Cluster expansion of a lattice gas on the Kekulé-distorted honeycomb lattice: how to share the energy among clusters

The infinite Kekulé-distorted honeycomb lattice has sites (0,−2), (2,−2), (−2,0), (2,0), (−2,2), (0,2), repeated with periods (7,0) and (0,7), with metric R² = x² + xy + y². Each site has an occupation n = 0 or 1, and H = Σ V nᵢnⱼ + Σ W nᵢnⱼnₖ − Σ μ nᵢ, counting each pair once, with couplings labelled by symmetry class. W₁ acts on every image of the triangle (2,0), (−2,2), (0,2) (1 per site). W₂ acts on every image of the triangle (2,0), (5,0), (0,2) (2 per site).

class | R² | example | pairs per site
1 | 4 | (2,0) to (0,2) | 1
2 | 9 | (2,0) to (5,0) | 1/2
3 | 12 | (−2,0) to (0,2) | 1

Bound the ground-state energy per site, E₀, for (V₁, V₂, V₃, W₁, W₂, μ) = (8, 1, 5, −2, 2, 13), (3, 3, 1, 1, 1, 11) and (6, 3, 5, 2, −1, 20).

With spatial averages θ = ⟨n⟩, P = ⟨nᵢnⱼ⟩ and T = ⟨nᵢnⱼnₖ⟩, the energy per site is E = V₁P₁ + (1/2)V₂P₂ + V₃P₃ + W₁T₁ + 2W₂T₂ − μθ. If a cluster's energy ε averages to E over its symmetry images, then E₀ ≥ min ε. Equal shares divide each coefficient by the number of such terms in the cluster. Optimized shares, from a linear program, move weight between terms that are congruent under the lattice's symmetries. Consistent marginals also allow differences of congruent products that are not in H, which average to zero too. Every bound is checked exactly on all states. The clusters need not be nested, and a site's letter also stands for its value.

sites | cluster | terms in θ, P₁, P₂, P₃, T₁, T₂ | states up to symmetry
4 | a (2,−2), b (2,0), c (5,0), d (0,2) | 4, 2, 1, 1, 1, 2 | 12
6 | a (2,−2), b (7,−2), c (2,0), d (5,0), e (0,2), f (5,2) | 6, 4, 1, 2, 2, 4 | 24
7 | a (0,−2), b (2,−2), c (−2,0), d (2,0), e (5,0), f (−2,2), g (0,2) | 7, 6, 1, 6, 6, 2 | 80
10 | a (5,−5), b (7,−5), c (2,−2), d (7,−2), e (2,0), f (5,0), g (0,2), k (5,2), l (0,5), m (2,5) | 10, 6, 5, 2, 2, 12 | 288
12 | a (0,−5), b (5,−5), c (0,−2), d (2,−2), e (−5,0), f (−2,0), g (2,0), k (5,0), l (−2,2), m (0,2), o (−5,5), p (0,5) | 12, 6, 6, 6, 6, 12 | 430

The 4-site cluster can be checked by hand. The table below lists its states up to symmetry, with their sums of the terms in θ, P₁, P₂, P₃, T₁, T₂, and their energies.
For (8, 1, 5, −2, 2, 13), equal shares for (θ, P₁, P₂, P₃, T₁, T₂) are (−13/4, 4, 1/2, 5, −2, 2), which gives ε₁ ≥ −13/2. Adding −(5/4)(a + d) + (13/4)c − (3/4)b, which averages to 0, gives ε₁′ ≥ −9/2.
For (3, 3, 1, 1, 1, 11), equal shares are (−11/4, 3/2, 3/2, 1, 1, 1), which gives ε₂ ≥ −29/4. Adding (13/20)(a + d) + (13/20)c − (39/20)b, which averages to 0, gives ε₂′ ≥ −53/10.
For (6, 3, 5, 2, −1, 20), equal shares are (−5, 3, 3/2, 5, 2, −1), which gives ε₃ ≥ −23/2. Adding −2(a + d) + (9/2)c − (1/2)b, which averages to 0, gives ε₃′ ≥ −19/2.

abcd | sums of its terms | 4ε₁ | 2ε₁′ | 4ε₂ | 10ε₂′ | 2ε₃ | 2ε₃′
0000 | 0, 0, 0, 0, 0, 0 | 0 | 0 | 0 | 0 | 0 | 0
0001 | 1, 0, 0, 0, 0, 0 | −13 | −9 | −11 | −21 | −10 | −14
0010 | 1, 0, 0, 0, 0, 0 | −13 | 0 | −11 | −21 | −10 | −1
0011 | 2, 0, 0, 0, 0, 0 | −26 | −9 | −22 | −42 | −20 | −15
0100 | 1, 0, 0, 0, 0, 0 | −13 | −8 | −11 | −47 | −10 | −11
0101 | 2, 1, 0, 0, 0, 0 | −10 | −9 | −16 | −53 | −14 | −19
0110 | 2, 0, 1, 0, 0, 0 | −24 | −7 | −16 | −53 | −17 | −9
0111 | 3, 1, 1, 0, 0, 1 | −13 | −4 | −17 | −49 | −23 | −19
1001 | 2, 0, 0, 1, 0, 0 | −6 | −8 | −18 | −32 | −10 | −18
1011 | 3, 0, 0, 1, 0, 0 | −19 | −8 | −29 | −53 | −20 | −19
1101 | 3, 2, 0, 1, 1, 0 | 5 | −4 | −13 | −39 | −4 | −13
1111 | 4, 2, 1, 1, 1, 2 | 10 | 5 | −10 | −25 | −15 | −15

For (8, 1, 5, −2, 2, 13), take particles only where 2x − y ≡ 1, 2, 12, 13 mod 14 (12-site cell). Its moments (θ, P₁, P₂, P₃, T₁, T₂) are (1/3, 0, 0, 0, 0, 0), so E₀ ≤ −13/3. The table gives a lowest state of each cluster under equal shares, and its lower bounds. Gaps, in brackets, are relative to the ordering energy (a uniformly random configuration’s energy minus this one’s), −23/8 + 13/3 = 35/24. Consistent marginals gain nothing over optimized shares on these clusters. An entry “same” repeats the bound to its left.

sites | lowest state | equal | optimized
4 | 0011 | −13/2 (149%) | −9/2 (11%)
6 | 000111 | −9/2 (11%) | same
7 | 0100110 | −39/7 (85%) | −13/3
10 | 0100011001 | −26/5 (59%) | −9/2 (11%)
12 | 110011110011 | −17/2 (286%) | −13/3

So E₀ = −13/3. On 4 sites equal shares pick 0011, which, averaged over the cluster's symmetries, gives ⟨c⟩ = 1 but ⟨a⟩ = 1/2, although these are congruent.

For (3, 3, 1, 1, 1, 11), take vacancies only at (5,−5), (−5,−2), (0,−2), (5,0), (0,2), (7,2), (−5,5), (−2,7), (2,7), with periods (14,0), (0,14) (24-site cell). Its moments are (5/8, 1/4, 1/4, 3/8, 0, 1/16), so E₀ ≤ −21/4. Gaps, in brackets, are relative to the ordering energy, −15/4 + 21/4 = 3/2. Consistent marginals gain nothing over optimized shares on these clusters.

sites | lowest state | equal | optimized
4 | 1011 | −29/4 (133%) | −53/10 (3.3%)
6 | 110011 | −19/3 (72%) | −53/10 (3.3%)
7 | 1100111 | −137/21 (85%) | −53/10 (3.3%)
10 | 0111100111 | −163/30 (12%) | −53/10 (3.3%)
12 | 110111010111 | −7 (117%) | −53/10 (3.3%)

So −53/10 ≤ E₀ ≤ −21/4. On 4 sites equal shares pick 1011, which gives ⟨b⟩ = 0 but ⟨a⟩ = 1.

For (6, 3, 5, 2, −1, 20), take vacancies only where 2x − y ≡ 1, 2, 12, 13 mod 14 (12-site cell). Its moments are (2/3, 1/3, 1/3, 1/3, 0, 1/6), so E₀ ≤ −19/2. Gaps, in brackets, are relative to the ordering energy, −55/8 + 19/2 = 21/8. Consistent marginals gain nothing over optimized shares on these clusters.

sites | lowest state | equal | optimized
4 | 0111 | −23/2 (76%) | −19/2
6 | 001111 | −59/6 (13%) | −19/2
7 | 1100111 | −223/21 (43%) | −19/2
10 | 1100111111 | −121/10 (99%) | −19/2
12 | 110011110011 | −77/6 (127%) | −19/2

So E₀ = −19/2.

The linear programs for the two largest clusters took 0.1 s on 10 sites and 0.2 s on 12 sites.